Density-matrix bounds for dioxirane (CH₂O₂) as the orbital space grows

The model geometry is C2v, with these bond lengths in Å: each C–O 1.37; O1–O2 1.47; each C–H 1.09. Angle: H1–C–O1 117°. Dihedral: H1–C–O1–O2 about −109°. H(M) is the Coulomb Hamiltonian of 10 electrons in the 5 highest filled orbitals of restricted Hartree–Fock/def2-SVP and the first M − 5 of their MP2 natural virtual orbitals, with 7 inner orbitals (4 a₁, 2 b₁, 1 b₂) kept full. This finite model is defined by its integrals in double precision, and its lower bounds say nothing about the continuum.

Orbitals (C2v labels; main atomic weights; outer means beyond the valence shells):
1 (a₁): σ(C–O, C–H); O 2p 49%, C 2p 21%
2 (a₁): σ(O1–O2); O 2p 87%
3 (b₁): σ(C–O); O 2p 70%, C 2p 23%
4 (b₂): σ(C–H); O 2p 46%, H 1s 32%
5 (a₂): mixed; O 2p 100%
6 (b₁): σ*(O1–O2); O 2p 87%
7 (b₁): σ*(C–O, O–O); C 2p 47%, O 2p 27%, non-valence 18%
8 (a₁): partly outer
9 (b₂), 10 (a₂), 11 (a₁): outer O p

E(M) is its lowest singlet eigenvalue, in millihartree (mEh) from the Hartree–Fock determinant Φ, at −188.4516 hartree. How tight are the lower bounds at M = 6, 7, 8, 9, 10 and 11, and does a bound for one space hold in the next?

Energy bounds are rounded outwards (lower ones down, upper ones up), and the tabulated MP2, CCSD and CCSD(T) energies towards E. The gaps and percentages that follow come from the printed numbers, and are rounded up where marked ≤.

⟨H⟩ is linear in the one- and two-electron density matrices (the moments), so its minimum under conditions that every state obeys is a lower bound, here certified in interval arithmetic. The minimizing moments are called the optimum. With annihilators a, occupations n = a†a and their total N, ⟨B†B⟩ ≥ 0 for any linear combination B of monomials aa (D), a†a† (Q) or a†a (G). For aaa (T1) or a†aa (T2), the three-electron terms cancel in ⟨B†B + BB†⟩ ≥ 0. The moments are spin-invariant, and obey the sum rules ⟨X(N − 10)⟩ = ⟨XS_z⟩ = 0 for X = 1 or a†a.

The MP2 occupations of orbitals 6 to 11 are 0.054, 0.023, 0.019, 0.017, 0.0089, 0.0057. Full CI gives the trial states Ψ, which are numerically exact.
M | determinants | totally symmetric singlet functions | distinct moments | E ≤
6 | C(6,5)² = 36 | 8 | 117 | −42.3676
7 | C(7,5)² = 441 | 59 | 203 | −63.7559
8 | C(8,5)² = 3,136 | 320 | 334 | −93.860
9 | C(9,5)² = 15,876 | 1,374 | 492 | −121.275
10 | C(10,5)² = 63,504 | 4,936 | 719 | −139.173
11 | C(11,5)² = 213,444 | 15,416 | 1,033 | −151.731

Lower bounds, each with its gap over the correlation energy −E(M) and its seconds:
M | DQ | DQG | DQG+T1 | DQG+T1+T2
6 | −42.3677 (≤ 0.00024%, 0.02) | −42.3677 (≤ 0.00024%, 0.04) | −42.3677 (≤ 0.00024%, 0.05) | −42.3677 (≤ 0.00024%, 0.2)
7 | −149.9 (135%, 0.03) | −65.93 (3.4%, 0.06) | −65.387 (2.6%, 0.1) | −63.8179 (0.097%, 0.6)
8 | −487 (419%, 0.04) | −99.25 (5.7%, 0.09) | −96.90 (3.2%, 0.2) | −94.272 (0.44%, 1.4)
9 | −853 (603%, 0.08) | −132.33 (9.1%, 0.1) | −127.15 (4.8%, 0.4) | −121.804 (0.44%, 3.3)
10 | −995 (615%, 0.2) | −150.83 (8.4%, 0.3) | −145.17 (4.3%, 0.9) | −139.808 (0.46%, 8.3)
11 | −1190 (684%, 0.3) | −166.90 (10%, 0.6) | −159.85 (5.4%, 1.8) | −152.402 (0.44%, 20)
At M = 6 there are only two holes, for which Q is exact.

At M = 7 (moments are uncertified), the DQG optimum violates T1, for example on orbitals 1 [σ(C–O, C–H)], 2 [σ(O1–O2)], 3 [σ(C–O)], 6 [σ*(O1–O2)] and 7 [σ*(C–O, O–O)]. Take B₁ = a₃↑a₂↓a₁↑, B₂ = a₇↓a₇↑a₃↑ and B₃ = a₇↑a₆↓a₃↑ (braces are anticommutators).
rounded mean of | Ψ | DQG
{B₁†, B₁} = n₁↑n₂↓n₃↑ + (1−n₁↑)(1−n₂↓)(1−n₃↑) = 1 − n₁↑ − n₂↓ − n₃↑ + n₁↑n₂↓ + n₁↑n₃↑ + n₂↓n₃↑ | 0.95900 | 0.95820
{B₂†, B₂} = n₃↑n₇↑n₇↓ + (1−n₃↑)(1−n₇↑)(1−n₇↓) | 0.00179 | 0.00286
{B₃†, B₃} = n₃↑n₆↓n₇↑ + (1−n₃↑)(1−n₆↓)(1−n₇↑) | 0.00278 | 0.00263
{B₁†, B₂} = [n₃↑ + (1−n₃↑)]a†₁↑a†₂↓a₇↓a₇↑ = a†₁↑a†₂↓a₇↓a₇↑ | −0.00032 | −0.00118
{B₁†, B₃} = [n₃↑ + (1−n₃↑)]a†₁↑a†₂↓a₇↑a₆↓ = a†₁↑a†₂↓a₇↑a₆↓ | −0.04218 | −0.04287
{B₂†, B₃} = −[n₃↑n₇↑ − (1−n₃↑)(1−n₇↑)]a†₇↓a₆↓ = (1 − n₃↑ − n₇↑)a†₇↓a₆↓ | 0.00113 | 0.00158
For B = B₁ − 10B₂ + 20B₃, the last column gives ⟨B†B + BB†⟩ = 0.95820 + 100×0.00286 + 400×0.00263 + 20×0.00118 − 40×0.04287 − 400×0.00158 = −0.02700, against 0.11720 in Ψ. Alone, this 3×3 block gains next to nothing.

At M = 7, the DQG optimum violates T2, for example on orbitals 1 [σ(C–O, C–H)], 2 [σ(O1–O2)], 6 [σ*(O1–O2)] and 7 [σ*(C–O, O–O)]. Take B₁ = a†₆↓a₂↑a₁↑, B₂ = a†₇↓a₇↑a₆↑ and B₃ = a†₂↓a₆↑a₂↑, with {B₁†, B₂} = 0.
rounded mean of | Ψ | DQG
{B₁†, B₁} = n₁↑n₂↑(1−n₆↓) + (1−n₁↑)(1−n₂↑)n₆↓ = n₆↓ + n₁↑n₂↑ − n₁↑n₆↓ − n₂↑n₆↓ | 0.9599 | 0.9574
{B₂†, B₂} = n₆↑n₇↑(1−n₇↓) + (1−n₆↑)(1−n₇↑)n₇↓ | 0.0030 | 0.0021
{B₃†, B₃} = n₂↑(1−n₂↓)n₆↑ + (1−n₂↑)n₂↓(1−n₆↑) | 0.0016 | 0.0012
{B₁†, B₃} = [n₂↑ + (1−n₂↑)]a†₁↑a†₂↓a₆↓a₆↑ = a†₁↑a†₂↓a₆↓a₆↑ | −0.0375 | −0.0361
{B₂†, B₃} = −[n₆↑ + (1−n₆↑)]a†₂↓a†₇↑a₇↓a₂↑ = −a†₂↓a†₇↑a₇↓a₂↑ | −0.0005 | −0.0011
For B = B₁ + 8B₂ + 19B₃, the last column gives ⟨B†B + BB†⟩ = 0.9574 + 64×0.0021 + 361×0.0012 − 38×0.0361 − 304×0.0011 = −0.1812, against 0.1525 in Ψ. Alone, this 3×3 block gives E ≥ −65.90, closing 1.4% of the gap.

At M = 8, the DQG optimum violates T1, for example on orbitals 1 [σ(C–O, C–H)], 2 [σ(O1–O2)], 3 [σ(C–O)], 6 [σ*(O1–O2)], 7 [σ*(C–O, O–O)] and 8 [partly outer]. Take B₁ = a₃↑a₂↑a₁↑, B₂ = a₈↑a₇↑a₂↑ and B₃ = a₈↑a₆↑a₁↑.
rounded mean of | Ψ | DQG
{B₁†, B₁} = n₁↑n₂↑n₃↑ + (1−n₁↑)(1−n₂↑)(1−n₃↑) = 1 − n₁↑ − n₂↑ − n₃↑ + n₁↑n₂↑ + n₁↑n₃↑ + n₂↑n₃↑ | 0.9500 | 0.9509
{B₂†, B₂} = n₂↑n₇↑n₈↑ + (1−n₂↑)(1−n₇↑)(1−n₈↑) | 0.0274 | 0.0276
{B₃†, B₃} = n₁↑n₆↑n₈↑ + (1−n₁↑)(1−n₆↑)(1−n₈↑) | 0.0048 | 0.0037
{B₁†, B₂} = −[n₂↑ + (1−n₂↑)]a†₁↑a†₃↑a₈↑a₇↑ = −a†₁↑a†₃↑a₈↑a₇↑ | 0.0084 | 0.0058
{B₁†, B₃} = [n₁↑ + (1−n₁↑)]a†₂↑a†₃↑a₈↑a₆↑ = a†₂↑a†₃↑a₈↑a₆↑ | −0.0361 | −0.0394
{B₂†, B₃} = [n₈↑ + (1−n₈↑)]a†₂↑a†₇↑a₆↑a₁↑ = a†₂↑a†₇↑a₆↑a₁↑ | 0.0086 | 0.0105
For B = B₁ − 5B₂ + 14B₃, the last column gives ⟨B†B + BB†⟩ = 0.9509 + 25×0.0276 + 196×0.0037 − 10×0.0058 − 28×0.0394 − 140×0.0105 = −0.2651, against 0.2770 in Ψ. Alone, this 3×3 block gives E ≥ −99.11, closing 2.6% of the gap.

At M = 8, the DQG optimum violates T2, for example on orbitals 2 [σ(O1–O2)], 6 [σ*(O1–O2)] and 7 [σ*(C–O, O–O)]. Take B₁ = a†₂↓a₇↑a₆↑, B₂ = a†₆↓a₇↑a₂↑ and B₃ = a†₇↓a₆↑a₂↑.
rounded mean of | Ψ | DQG
{B₁†, B₁} = (1−n₂↓)n₆↑n₇↑ + n₂↓(1−n₆↑)(1−n₇↑) = n₂↓ − n₂↓n₆↑ − n₂↓n₇↑ + n₆↑n₇↑ | 0.9509 | 0.9546
{B₂†, B₂} = n₂↑(1−n₆↓)n₇↑ + (1−n₂↑)n₆↓(1−n₇↑) | 0.0315 | 0.0281
{B₃†, B₃} = n₂↑n₆↑(1−n₇↓) + (1−n₂↑)(1−n₆↑)n₇↓ | 0.0039 | 0.0025
{B₁†, B₂} = −[n₇↑ + (1−n₇↑)]a†₆↑a†₆↓a₂↓a₂↑ = −a†₆↑a†₆↓a₂↓a₂↑ | 0.1486 | 0.1566
{B₁†, B₃} = [n₆↑ + (1−n₆↑)]a†₇↑a†₇↓a₂↓a₂↑ = a†₇↑a†₇↓a₂↓a₂↑ | −0.0040 | 0.0103
{B₂†, B₃} = −[n₂↑ + (1−n₂↑)]a†₇↑a†₇↓a₆↓a₆↑ = −a†₇↑a†₇↓a₆↓a₆↑ | −0.0032 | −0.0029
For B = B₁ − 5B₂ − 5B₃, the last column gives ⟨B†B + BB†⟩ = 0.9546 + 25×0.0281 + 25×0.0025 − 10×0.1566 − 10×0.0103 − 50×0.0029 = −0.0944, against 0.2299 in Ψ. Alone, this 3×3 block gives E ≥ −99.17, closing 1.5% of the gap.

The best bounds enclose the fall in E at each step. The last two columns name the first trial state that lies below the smaller space's lower bound.
step | at least | at most | undercuts DQG | undercuts DQ
6 → 7 | −42.3677 − (−63.7559) = 21.3882 | −42.3676 − (−63.8179) = 21.4503 | M = 7 | M = 7
7 → 8 | −63.8179 − (−93.860) = 30.0421 | −63.7559 − (−94.272) = 30.5161 | M = 8 | M = 11
8 → 9 | −94.272 − (−121.275) = 27.003 | −93.860 − (−121.804) = 27.944 | M = 9 | none here
9 → 10 | −121.804 − (−139.173) = 17.369 | −121.275 − (−139.808) = 18.533 | M = 10 | none here
10 → 11 | −139.808 − (−151.731) = 11.923 | −139.173 − (−152.402) = 13.229 | M = 11 | none here
So a bound does not carry over: the best one for M = 6, 7, 8, 9 or 10 is provably false in the next space.

Floating-point approximations, and the side of E(M) on which the bounds put them:
M | MP2 | CCSD | CCSD(T)
6 | −26.4 above | −42.3677 undecided | −42.3677 undecided
7 | −46.7 above | −63.45 above | −63.692 above
8 | −76.9 above | −93.11 above | −93.44 above
9 | −111.7 above | −119.95 above | −120.50 above
10 | −131.5 above | −137.53 above | −138.22 above
11 | −144.3 above | −149.0 above | −150.84 above
With all 40 virtual orbitals, MP2 gives −249.7.